Charge transfer with three strictly correlated electrons on 8 sites of a kagome lattice

A finite lattice model has three electrons, at most one per site. Along two unit vectors at 60°, the sites are A (1,0), B (3,0), C (1,1), D (2,1), E (3,1), F (1,2), G (0,3), H (1,3):

  A   B
   C D E
    F
   G H

The screened pair energy 120 exp(−r/3)/r is rounded to w = 86, 39, 31, 19, 15 at squared distances r² = 1, 3, 4, 7, 9. For 0 ≤ x ≤ 0.7 the mean occupations are ρ = A 0.2, B 0.3, C 0.2 + x, D 0.7 − x, E 0.5, F 0.7 − x, G 0.4, H x. A plan is a mixture of configurations (lists of occupied sites) with these means, and V(x) is the least mean repulsion of any plan.

The pair energies are
   B  C  D  E  F  G  H
A 31 86 39 19 31 19 15
B    39 86 86 31 15 19
C       86 31 86 39 31
D          86 86 31 39
E             39 19 31
F                86 86
G                   86

Lower bounds. For a potential u on the sites, let c be the least of repulsion minus summed u over the 56 configurations. Averaging over a plan gives V(x) ≥ c + Σ u_i ρ_i(x), a line of slope u_C + u_H − u_D − u_F. Each u below is optimal at the stated x, and a configuration that attains c is in brackets.
1. At x = 0, u = (0, 47, 67, 118, 51, 118, 47, 51) has c = 156 − 236 = −80 (ADF) and Σuρ = 237 − 118x, so V ≥ 157 − 118x.
2. At x = 0.7, u = (43, 0, 75, 36, 4, 75, 63, 67) has c = 132 − 185 = −53 (ACH) and Σuρ = 128.5 + 31x, so V ≥ 75.5 + 31x.
3. Lines 1 and 2 cross at x ≈ 0.55, where u = (0, 4, 63, 71, 8, 110, 47, 51) has c = 89 − 118 = −29 (ADG) and Σuρ = 163.3 − 67x, so V ≥ 134.3 − 67x.
4. Lines 1 and 3 cross at x ≈ 0.45, where u = (0, 43, 63, 110, 47, 110, 47, 51) has c = 89 − 157 = −68 (ADG) and Σuρ = 221.8 − 106x, so V ≥ 153.8 − 106x.
5. Lines 1 and 4 cross at x ≈ 0.27, where u = (0, 47, 67, 114, 51, 114, 47, 51) has c = 89 − 165 = −76 (AEF) and Σuρ = 231.4 − 110x, so V ≥ 155.4 − 110x.

Upper bounds. At both ends, and wherever the highest line changes, a plan attains it:
x = 0: 0.2 BDF + 0.2 CEF + 0.2 DEG + 0.1 ADF + 0.1 AEF + 0.1 BDG + 0.1 DFG costs 0.2·203 + 0.2·156 + 0.2·136 + 0.1·156 + 0.1·89 + 0.1·132 + 0.1·203 = 157.
Lines 1 and 5, x = 1.6/8 = 0.2: 0.2 AEF + 0.2 BDG + 0.2 CDH + 0.2 CEF + 0.1 BFG + 0.1 DEG costs 0.2·89 + 0.2·132 + 0.2·156 + 0.2·156 + 0.1·132 + 0.1·136 = 133.4.
Lines 5 and 4, x = 1.6/4 = 0.4: 0.3 CEG + 0.2 AEF + 0.2 CDH + 0.1 BCH + 0.1 BDG + 0.1 BFH costs 0.3·89 + 0.2·89 + 0.2·156 + 0.1·89 + 0.1·132 + 0.1·136 = 111.4.
Lines 4 and 3, x = 19.5/39 = 0.5: 0.3 CEG + 0.2 BCH + 0.1 ADG + 0.1 AEF + 0.1 BFH + 0.1 CDH + 0.1 CEH costs 0.3·89 + 0.2·89 + 0.1·89 + 0.1·89 + 0.1·136 + 0.1·156 + 0.1·93 = 100.8.
Lines 3 and 2, x = 58.8/98 = 0.6: 0.3 BCH + 0.3 CEG + 0.2 CEH + 0.1 ADG + 0.1 AFH costs 0.3·89 + 0.3·89 + 0.2·93 + 0.1·89 + 0.1·132 = 94.1.
x = 0.7: 0.3 BCH + 0.3 CEG + 0.2 CEH + 0.1 ACH + 0.1 AGH costs 0.3·89 + 0.3·89 + 0.2·93 + 0.1·132 + 0.1·120 = 97.2.
Mixing neighbouring plans attains it in between, so V is exact throughout. Its greatest sag below its end-to-end chord is 13.49, and relative to that the largest gap was 39% with 2 lines, 16% with 3 and 4.0% with 4.

At a kink two potentials are optimal, so their difference stops a combination of counts n from fluctuating:
x | slope | in every optimal plan
0.2 | −118 → −110 | n(DF) = 1
0.4 | −110 → −106 | n(AGH) = 1
0.5 | −106 → −67 | n(BDE) = 1
0.6 | −67 → 31 | 78n(A) + 51n(GH) + 47n(C) + 31n(BE) = 129, and also n(AC) = 1
For any bias b between −67 and 31, V(x) − bx is least at x = 0.6.